Contact forces on a line: energy bounds for AAB, ABB and AABB with masses 1 : 1

Particles on a continuous line, at zero total momentum, have H = Σpᵢ²/2mᵢ − Σgᵢⱼ δ(xᵢ − xⱼ), with ħ = 1, masses m_A = 1 and m_B = 1, and couplings g_AA = −1, g_AB = 4 and g_BB = 2. Like particles are bosons. Bound the bottom E of the spectrum of AAB, ABB and AABB, and test its stability.

Bounds given as decimals are rounded outwards (lower ones down, upper ones up), and decimal values of ε down. Percentages come from the printed numbers.

Pairs. If the kinetic energy is shared out as Σaᵢⱼpᵢⱼ², with pᵢⱼ conjugate to xᵢ − xⱼ, each attractive pair contributes at least −g²/4a. With μ the reduced mass, the naive a = 1/[2μ(N − 1)], for N particles, drops the pairs' overall motion, and Hall and Post's a = (mᵢ + mⱼ)/(2μΣm) does not. Their optimized version also mixes spectators' momenta into each pᵢⱼ (particles are numbered alphabetically). Percentages are gaps to the best upper bound, relative to its size.
For AAB, the attractive pairs AB get a = 1/2 and E ≥ 2 × (−8) = −16 (123%), or a = 2/3 and E ≥ 2 × (−6) = −12 (67%). With p₁₃ = (p₁ − p₃)/2 − (19/82)p₂, the shares can be a = 0.9325, rounded down, and E ≥ −8.580 (19%).
For ABB, the attractive pairs AB and BB get a = (1/2, 1/2) and E ≥ 2 × (−8) − 2 = −18 (57%), or a = (2/3, 2/3) and E ≥ 2 × (−6) − 3/2 = −27/2 (18%). With p₁₂ = (p₁ − p₂)/2 + (1/9)p₃ and p₂₃ = (p₂ − p₃)/2, the shares can be a = (0.7776, 0.4192), rounded down, and E ≥ −12.68 (11%).
For AABB, the attractive pairs AB and BB get a = (1/3, 1/3) and E ≥ 4 × (−12) − 3 = −51 (132%), or a = (1/2, 1/2) and E ≥ 4 × (−8) − 2 = −34 (54%). With p₁₃ = (p₁ − p₃)/2 − (4/33)p₂ and p₃₄ = (p₃ − p₄)/2, the shares can be a = (0.64744, 0.35255), rounded down, and E ≥ −27.55 (25%).

Orderings. Cut space into the orderings of the particles, and split each contact's g into shares y and y′ for the two orderings that meet there. In one ordering, give the particles numbers u that step up by y from left to right. Completing the squares |∂ᵢΨ + 2mᵢuᵢΨ|², with Σmu shifted to 0, absorbs those shares and leaves the energy ε = −2[Σmu² − (Σmu)²/Σm], so E ≥ min ε. One choice is y = g/2. Another is Barta's, 2mᵢuᵢ = −∂ᵢ ln ψ for ψ = exp(−Σκᵢⱼ|xᵢ − xⱼ|) with κ = μg, and then ε is ψ's local energy. Mirror images are counted together.
For AAB, κ = −1/2 (AA) and 2 (AB).
ordering | ε for y = g/2 | 2mu from ψ | its ε
AAB | −13/3 | −3/2, −5/2, 4 | −49/4
ABA | −16 | −3/2, 0, 3/2 | −9/4
Halving is limited by ABA, where u = (0, 2, 4) and E ≥ −2[20 − 6²/3] = −16 (123%). Barta's choice is limited by AAB, and gives E ≥ −49/4 (70%).
For ABB, κ = 2 (AB) and 1 (BB).
ordering | ε for y = g/2 | 2mu from ψ | its ε
ABB | −28/3 | −4, 1, 3 | −13
BAB | −16 | −3, 0, 3 | −9
Halving is limited by BAB, where u = (0, 2, 4) and E ≥ −2[20 − 6²/3] = −16 (40%). Barta's choice is limited by ABB, and gives E ≥ −13 (14%).
For AABB, κ = −1/2 (AA), 2 (AB) and 1 (BB).
ordering | ε for y = g/2 | 2mu from ψ | its ε
AABB | −91/8 | −7/2, −9/2, 3, 5 | −133/4
ABAB | −40 | −7/2, −1, −1/2, 5 | −77/4
ABBA | −26 | −7/2, −1, 1, 7/2 | −53/4
BAAB | −25/2 | −5, 1/2, −1/2, 5 | −101/4
Halving is limited by ABAB, where u = (0, 2, 4, 6) and E ≥ −2[56 − 12²/4] = −40 (82%). Barta's choice is limited by AABB, and gives E ≥ −133/4 (51%).

Best shares. Maximizing min ε, with y + y′ ≥ g at each contact, is a convex problem, whose solution is rounded here. The last column compares its multipliers with the orderings' probabilities in the best one-term trial state, each rounded so that they add up to 1. For AAB:
ordering | y | ε | probability
AAB | −0.5, 2.61 | −7.677 | 0.638 / 0.526
ABA | 1.39, 1.39 | −7.729 | 0.362 / 0.474
So E ≥ −7.729, and with six decimals in y, E ≥ −7.696 (7.1%, 0.05 s).
For ABB:
ordering | y | ε | probability
ABB | 2.305, 1 | −11.50 | 0.644 / 0.614
BAB | 1.695, 1.695 | −11.50 | 0.356 / 0.386
So E ≥ −11.50, and with six decimals in y, E ≥ −11.492 (0.40%, <0.01 s).
For AABB:
ordering | y | ε | probability
AABB | −0.5, 3, 1 | −22.38 | 0.302 / 0.250
ABAB | 1.4, 1, 2.19 | −22.39 | 0.352 / 0.371
ABBA | 1.81, 1, 1.81 | −22.35 | 0.189 / 0.228
BAAB | 2.6, −0.5, 2.6 | −22.34 | 0.157 / 0.151
So E ≥ −22.39, and with six decimals in y, E ≥ −22.37 (1.6%, 0.02 s).

Upper bounds. The state exp(−Σ c × gap between neighbours) is continuous if each rate c depends only on the two groups that the gap separates, and an ordering then has weight Π1/c, as does its mirror image.
For AAB, ψ has c = 3/2 (A|AB) and 4 (B|AA), and the weighted mean of its ε gives E ≤ −183/28. Rates (2, 3.6) give −7.073, and a sum of six such terms gives −7.186 (0.3 s).
For ABB, ψ has c = 4 (A|BB) and 3 (B|AB), and the weighted mean of its ε gives E ≤ −57/5. Rates (3.9, 3.1) give −11.433, and a sum of six such terms gives −11.446 (0.09 s).
For AABB, ψ has c = 7/2 (A|ABB), 5 (B|AAB), 8 (AA|BB) and 9/2 (AB|AB), and the weighted mean of its ε gives E ≤ −21.41. Rates (3.9, 4.8, 7.4, 5) give −21.87, and a sum of six such terms gives −22.02 (2.1 s).

Result. The same method bounds the fragments, whose energies are the break-up thresholds. For AAB, −7.696 ≤ E ≤ −7.186. The thresholds obey E(AB) ≥ −4 and E(AA) ≥ 0, so AAB is stable by at least 3.1. For ABB, −11.492 ≤ E ≤ −11.446. The thresholds obey E(AB) ≥ −4 and E(BB) ≥ −1, so ABB is stable by at least 7.4. For AABB, −22.37 ≤ E ≤ −22.02. The thresholds obey E(ABB) ≥ −11.50, E(AB) + E(AB) ≥ −8.00, E(AAB) ≥ −7.70 and E(BB) + E(AA) ≥ −1.00, so AABB is stable by at least 10.